Entropy of a five-state model with exclusions on the square lattice

Each site of the infinite square lattice is in one of the states a, b, c, d, e. Nearest neighbours must form one of the pairs aa, ab, ac, bb, cd, dd, de, in either order. All allowed configurations have weight 1. Bound κ = lim Z^(1/N), where Z sums these weights on a rectangle of N sites with free boundaries. The entropy per site is ln κ.

Bounds are rounded outwards (lower ones down, upper ones up), and the gaps between them come from the printed numbers.

Let λₙ and μₙ be the growth factors of Z per row on an open strip and on a cylinder, with rows of n sites. Building Z column by column instead uses a matrix S that is symmetric, because the weights are mirror symmetric. Rayleigh's principle for S, with half of a strip as trial vector, gives κ^(n−m) ≥ λₙ/λₘ for odd m < n, and tr Sⁿ gives κⁿ ≤ μₙ for even n (Calkin–Wilf).

Each growth factor is the top eigenvalue of a transfer matrix T. Rows equivalent under spatial symmetry form one class, as do those joined by a slash, which continue alike. Entry (i, j) sums the weights of all rows of class j that can follow one of class i. Rows that are forbidden, or that nothing can follow, are left out.

Strip of 1, on a, b, c, d, e: T = [1 1 1 0 0; 1 1 0 0 0; 1 0 0 1 0; 0 0 1 1 1; 0 0 0 1 0] has the characteristic factor x² − 2x − 1, so λ₁ = 1 + √2 ≈ 2.4142.
Strip of 2, on aa, ab, ac, bb, cd, dd, de: T = [1 2 2 1 0 0 0; 1 2 1 1 0 0 0; 1 1 1 0 1 0 0; 1 2 0 1 0 0 0; 0 0 1 0 1 1 1; 0 0 0 0 2 1 2; 0 0 0 0 1 1 1] maps (24, 21, 14, 18, 6, 5, 3) to (112, 98, 65, 84, 28, 23, 14), so 23/5 ≤ λ₂ ≤ 14/3. Numerically, λ₂ ≈ 4.6619. Closing it changes nothing, so μ₂ = λ₂.
Cylinder of 3, on aaa, aab, aac, abb, bbb, cdd/dde, ddd: T = [1 3 3 3 1 0 0; 1 3 2 3 1 0 0; 1 2 2 1 0 0 0; 1 3 1 3 1 0 0; 1 3 0 3 1 0 0; 0 0 0 0 0 4 1; 0 0 0 0 0 6 1] has the characteristic factor x² − 8x − 8, so μ₃ = 4 + 2√6 ≈ 8.8990.
Cylinder of 4, on aaaa, aaab, aaac, aabb, abab, abac, abbb, acac, acdc, bbbb, cdcd, cddd, cded, dddd, ddde, dede: T = [1 4 4 4 2 4 4 2 0 1 0 0 0 0 0 0; 1 4 3 4 2 3 4 1 0 1 0 0 0 0 0 0; 1 3 3 2 1 2 1 1 1 0 0 0 0 0 0 0; 1 4 2 4 2 2 4 0 0 1 0 0 0 0 0 0; 1 4 2 4 2 2 4 1 0 1 0 0 0 0 0 0; 1 3 2 2 1 2 1 1 1 0 0 0 0 0 0 0; 1 4 1 4 2 1 4 0 0 1 0 0 0 0 0 0; 1 2 2 0 1 2 0 1 2 0 1 0 0 0 0 0; 0 0 1 0 0 1 0 1 2 0 1 1 1 0 0 0; 1 4 0 4 2 0 4 0 0 1 0 0 0 0 0 0; 0 0 0 0 0 0 0 1 2 0 1 2 2 1 2 1; 0 0 0 0 0 0 0 0 1 0 1 3 2 1 3 1; 0 0 0 0 0 0 0 0 1 0 1 2 2 1 2 1; 0 0 0 0 0 0 0 0 0 0 2 4 4 1 4 2; 0 0 0 0 0 0 0 0 0 0 1 3 2 1 3 1; 0 0 0 0 0 0 0 0 0 0 1 2 2 1 2 1], so μ₄ ≈ 18.686.

Each eigenvalue lies between a Rayleigh quotient and the largest ratio (Tv)ᵢ/vᵢ of a positive vector (Collatz–Wielandt), and what follows uses those enclosures unrounded, or the exact values. The table takes the best m, and gives the least gap so far in ln κ over the entropy, Δ ≈ 0.731 per site. The time at n = 5 includes finding μ₅.
n | m | κ ≥ | κ ≤ | gap/Δ | time
2 | 1 | 1.9310 | 2.1592 | 15% | <0.01 s
3 | 1 | 1.9933 | – | 11% | <0.01 s
4 | 3 | 2.0734 | 2.0792 | 0.38% | 0.01 s
5 | 3 | 2.0747 | – | 0.30% | 0.04 s
6 | 5 | 2.07638 | 2.07668 | 0.020% | 0.4 s
7 | 5 | 2.07644 | – | 0.016% | 0.5 s
8 | 7 | 2.076528 | 2.076549 | 0.0014% | 14 s

Parity matters here: μ₃^(1/3) = 2.0723 is below κ.

Altogether 0.7306972 ≤ ln κ ≤ 0.7307074. With activities exp(∓0.01) for state a, μ₈ gives κ ≤ 2.065145 and κ ≤ 2.088070. By convexity, with κ ≥ 2.076528, its share ρ of the sites obeys 0.5496 ≤ ρ ≤ 0.5543.